One- and two-photon Jaynes–Cummings model: second level of a sector

A doublet (σz = ±1, σ₊ = σ₋† = |↑⟩⟨↓|) couples to an untruncated oscillator a. In units of a's quantum,
H = a†a + 1.5σz + 0.6(a²σ₊ + a†²σ₋) + 0.8(aσ₊ + a†σ₋).
Enclose the second-lowest eigenvalue E among the states that H connects to |1,↓⟩ (one quantum).

Bounds are rounded outwards (lower ones down, upper ones up). Gaps come from the printed numbers.

a²σ₊ annihilates |1,↓⟩, and aσ₊ and a†²σ₋ alternately generate |1,↓⟩, |0,↑⟩, |2,↓⟩, |1,↑⟩, |3,↓⟩, …. In this chain d(n) = ⟨n|H|n⟩ and β(n) = ⟨n−1|H|n⟩², counting sites from 0.
|j+1,↓⟩: d(2j) = (j+1) − 1.5 = j − 0.5, β(2j) = 0.36j(j+1).
|j,↑⟩: d(2j+1) = j + 1.5, β(2j+1) = 0.64(j+1).
Thus d = −0.5, 1.5, 0.5, 2.5, 1.5, 3.5, 2.5, 4.5, … and β = 0, 0.64, 0.72, 1.28, 2.16, 1.92, 4.32, 2.56, ….

For any weight q > 0, a link can lower the energy by at most qψ(n)² + (β/q)ψ(n−1)², by a completed square. So H ≥ diag R, with R(n) = d(n) − q(n) − β(n+1)/q(n+1) and q(0) = 0. For the tail, q(2j) = 0.625(j+1) and q(2j+1) = 0.4(j+1) give, for n ≥ 1,
R(2j) = j − 0.5 − 0.625(j+1) − 1.6 = 0.375j − 2.725,
R(2j+1) = j + 1.5 − 0.4(j+1) − 0.576(j+1) = 0.024j + 0.524.
Beyond site 13, R(n) ≥ R(14) = −0.1 ≥ x = −0.56, so there the pivots of H − x, eliminated inwards by p(n) = d(n) − x − β(n+1)/p(n+1), are at least q(n). From q(14) = 5, rounding down:
p(13): 8.06 − 20.16/5 → 4.028
p(12): 6.06 − 4.48/4.028 → 4.947
p(11): 7.06 − 15.12/4.947 → 4.003
p(10): 5.06 − 3.84/4.003 → 4.1
p(9): 6.06 − 10.8/4.1 → 3.425
p(8): 4.06 − 3.2/3.425 → 3.125
p(7): 5.06 − 7.2/3.125 → 2.756
p(6): 3.06 − 2.56/2.756 → 2.131
p(5): 4.06 − 4.32/2.131 → 2.032
p(4): 2.06 − 1.92/2.032 → 1.115
p(3): 3.06 − 2.16/1.115 → 1.122
p(2): 1.06 − 1.28/1.122 → −0.081
p(1): 2.06 + 0.72/0.081 → 10.948
p(0): 0.06 − 0.64/10.948 → 0.001
With one negative pivot, Sylvester's law of inertia allows at most one level below x, so E ≥ −0.56.

Cutting the chain after site 13 can only raise each level (Ritz). At x = −0.558, rounding up:
p(13): 8.058 → 8.058
p(12): 6.058 − 4.48/8.058 → 5.503
p(11): 7.058 − 15.12/5.503 → 4.311
p(10): 5.058 − 3.84/4.311 → 4.168
p(9): 6.058 − 10.8/4.168 → 3.467
p(8): 4.058 − 3.2/3.467 → 3.136
p(7): 5.058 − 7.2/3.136 → 2.763
p(6): 3.058 − 2.56/2.763 → 2.132
p(5): 4.058 − 4.32/2.132 → 2.032
p(4): 2.058 − 1.92/2.032 → 1.114
p(3): 3.058 − 2.16/1.114 → 1.12
p(2): 1.058 − 1.28/1.12 → −0.084
p(1): 2.058 + 0.72/0.084 → 10.63
p(0): 0.058 − 0.64/10.63 → −0.002
Two are negative, so E < −0.558.

Likewise, with more digits and enough sites to converge, for levels 1 to 3:
level | uncoupled | lower | upper
1 | −0.5 | −0.9152 | −0.9151
2 | 0.5 | −0.5593 | −0.5592
3 | 1.5 | −0.1711 | −0.1710
Levels 1 and 2 stay at least 0.355 apart.

Levels 1 to 3 have the mean spacing D ≈ 0.372. Each row is a separate certificate, whose pivots keep more digits than the worked ones.
last site kept | lower (pivots) | upper (chain cut there) | gap/D | time
1 | −2.35 (tail) | 1.79 | 11 | 3 ms
4 | −1.60 (tail) | −0.36 | 3.3 | 3 ms
7 | −1.23 (tail) | −0.52 | 1.9 | 3 ms
11 | −0.5599 | −0.5578 | 0.0056 | 4 ms
15 | −0.559286 | −0.559251 | 9.4e-5 | 5 ms
20 | −0.559271953 | −0.559271908 | 1.2e-7 | 4 ms
(tail): set by the least R further out.

The uncertified eigenvector's largest weights are 23% on |3,↓⟩, 22% on |1,↓⟩ and 13% on |1,↑⟩, with ⟨a†a⟩ ≈ 2.22 and ⟨σz⟩ ≈ −0.433.